Lattice gas on the breathing kagome lattice, with V₁, V₂, W₁ and W₂

The infinite breathing kagome lattice has sites (0,0), (2,0), (0,2), repeated with periods (5,0) and (0,5), with metric R² = x² + xy + y². Each site has an occupation n = 0 or 1, and H = Σ V nᵢnⱼ + Σ W nᵢnⱼnₖ, counting each pair once, with couplings labelled by symmetry class. W₁ acts on every image of the equilateral triangle (0,0), (2,0), (0,2) (1/3 per site). W₂ acts on every image of the equilateral triangle (0,−3), (−3,0), (0,0) (1/3 per site).

class | R² | example | pairs per site
1 | 4 | (0,0) to (2,0) | 1
2 | 9 | (−3,0) to (0,0) | 1

Bound the least energy per site E₀ at each density θ from 0 to 1, for (V₁, V₂, W₁, W₂) = (20, 3, −3, 5), (4, −4, −1, −2), (−10, 6, −5, 2) and (−6, 1, −2, −1).

With spatial averages θ = ⟨n⟩, P = ⟨nᵢnⱼ⟩ and T = ⟨nᵢnⱼnₖ⟩, the energy per site is E = V₁P₁ + V₂P₂ + (1/3)W₁T₁ + (1/3)W₂T₂. An inequality that holds in every state of a small cluster can be averaged over all the cluster's symmetry images. That makes it a linear constraint on these moments in any configuration, periodic or not. Below, a, b, c, … are the values on a cluster's sites, in order, and brackets give the classes of their pairs. Coexisting domains of two structures attain the chord between their points (θ, E). Kanamori's method proves a chord to be E₀ by writing E minus the chord as a sum of nonnegative terms.

For (20, 3, −3, 5), E = 20P₁ + 3P₂ − T₁ + (5/3)T₂. A search of periodic cells suggests these structures, with moments (θ, P₁, P₂, T₁, T₂):
I: the empty lattice; (0, 0, 0, 0, 0); E = 0
II: particles only where x + y ≡ 0 mod 5 (3-site cell); (1/3, 0, 0, 0, 0); E = 0
III: vacancies only where x ≡ 2 mod 5 (3-site cell); (2/3, 1/3, 1/3, 0, 0); E = 23/3
IV: the full lattice; (1, 1, 1, 1, 1); E = 71/3

On the equilateral triangle a (0,0), b (2,0), c (0,2) [all pairs in class 1; abc in T₁], ⟨ab(1−c) + ac(1−b) + bc(1−a)⟩ = 3P₁ − 3T₁, so L₁ = P₁ − T₁ ≥ 0.
Chord I–II is exact, as E = L₁ + 19P₁ + 3P₂ + (5/3)T₂ ≥ 0.
On the equilateral triangle a (0,−3), b (−3,0), c (0,0) [all pairs in class 2], the integer N = a+b+c has ⟨N⟩ = 3θ and ⟨N²⟩ = 3θ + 6P₂, so (N−1)(N−2) ≥ 0 gives L₂ = 1 − 3θ + 3P₂ ≥ 0.
On the sites of L₁, L₃ = ⟨(1−a)(1−b)(1−c)⟩ = 1 − 3θ + 3P₁ − T₁ ≥ 0.
Chord II–III is exact, as E − (23θ − 23/3) = L₂ + (20/3)L₃ + (17/3)T₁ + (5/3)T₂ ≥ 0.
On (−3,0), (0,0) [in class 2], L₄ = ⟨(1−a)(1−b)⟩ = 1 − 2θ + P₂ ≥ 0.
On (0,0), (2,0) [in class 1], L₅ = ⟨(1−a)(1−b)⟩ = 1 − 2θ + P₁ ≥ 0.
On (0,−3), (−3,0), (0,0) [all pairs in class 2; abc in T₂], ⟨a(1−b)(1−c) + b(1−a)(1−c) + c(1−a)(1−b)⟩ = 3θ − 6P₂ + 3T₂, so L₆ = θ − 2P₂ + T₂ ≥ 0.
Chord III–IV is exact, as E − (48θ − 73/3) = L₃ + (19/3)L₄ + 17L₅ + (5/3)L₆ ≥ 0.

So at chemical potential μ the ground state has θ = 1/3 for 0 < μ < 23 and θ = 2/3 for 23 < μ < 48. A linear program at fixed θ also bounds E₀, starting from the range that the one-site moment leaves each term alone (Fréchet's inequalities). The table gives its bound at the θ of II and III as larger clusters are admitted, and the worst gap there, relative to the 223/81 by which III beats a random arrangement with the same θ, which has E = 844/81.

θ | 1/3 | 2/3 | gap
each term alone (Fréchet) | −1/3 | 7 | 24%
plus L on ≤ 3 sites | 0 | 23/3 | 0

For (4, −4, −1, −2), E = 4P₁ − 4P₂ − (1/3)T₁ − (2/3)T₂. The candidates are:
I: θ = 0, E = 0
V: particles only where x − y ≡ 0 mod 3 (9-site cell); (1/3, 0, 1/3, 0, 1/3); E = −14/9
VI: vacancies only where x − y ≡ 0 mod 3 (9-site cell); (2/3, 1/3, 2/3, 0, 2/3); E = −16/9
IV: θ = 1, E = −1

On the sites of L₆, ⟨ab(1−c) + ac(1−b) + bc(1−a)⟩ = 3P₂ − 3T₂, so L₇ = P₂ − T₂ ≥ 0.
Chord I–V is exact, as E + (14/3)θ = (1/3)L₁ + (14/3)L₆ + (16/3)L₇ + (11/3)P₁ ≥ 0.
Chord V–VI is exact, as E − (−(2/3)θ − 4/3) = (4/3)L₃ + (14/3)L₆ + (16/3)L₇ + T₁ ≥ 0.
Chord VI–IV is exact, as E − ((7/3)θ − 10/3) = (1/3)L₃ + 3L₅ + (14/3)L₆ + (16/3)L₇ ≥ 0.
So θ = 1/3 for −14/3 < μ < −2/3 and θ = 2/3 for −2/3 < μ < 7/3.

For (−10, 6, −5, 2), E = −10P₁ + 6P₂ − (5/3)T₁ + (2/3)T₂. The candidates are:
I: θ = 0, E = 0
VII: particles only where x − y ≡ 0, 2, 13 mod 15 (9-site cell); (1/3, 1/3, 0, 1/3, 0); E = −35/9
VIII: vacancies only where x − y ≡ 0, 2, 13 mod 15 (9-site cell); (2/3, 2/3, 1/3, 2/3, 0); E = −52/9
IV: θ = 1, E = −5

On the sites of L₁, ⟨a(1−b)(1−c) + b(1−a)(1−c) + c(1−a)(1−b)⟩ = 3θ − 6P₁ + 3T₁, so L₈ = θ − 2P₁ + T₁ ≥ 0.
Chord I–VII is exact, as E + (35/3)θ = (40/3)L₁ + (35/3)L₈ + 6P₂ + (2/3)T₂ ≥ 0.
Chord VII–VIII is exact, as E − (−(17/3)θ − 2) = (40/3)L₁ + 2L₂ + (35/3)L₈ + (2/3)T₂ ≥ 0.
Chord VIII–IV is exact, as E − ((7/3)θ − 22/3) = (40/3)L₁ + (22/3)L₄ + (2/3)L₆ + (35/3)L₈ ≥ 0.
So θ = 1/3 for −35/3 < μ < −17/3 and θ = 2/3 for −17/3 < μ < 7/3.

For (−6, 1, −2, −1), E = −6P₁ + P₂ − (2/3)T₁ − (1/3)T₂. The candidates are:
I: θ = 0, E = 0
VII: θ = 1/3, E = −20/9
IV: θ = 1, E = −6

Chord I–VII is exact, as E + (20/3)θ = (22/3)L₁ + (1/3)L₇ + (20/3)L₈ + (2/3)P₂ ≥ 0.
On the sites of L₆, L₉ = ⟨(1−a)(1−b)(1−c)⟩ = 1 − 3θ + 3P₂ − T₂ ≥ 0.
Chord VII–IV is exact, as E − (−(17/3)θ − 1/3) = (22/3)L₁ + (20/3)L₈ + (1/3)L₉ ≥ 0.
So θ = 1/3 for −20/3 < μ < −17/3.

The searches whose results were kept took 0.2 s.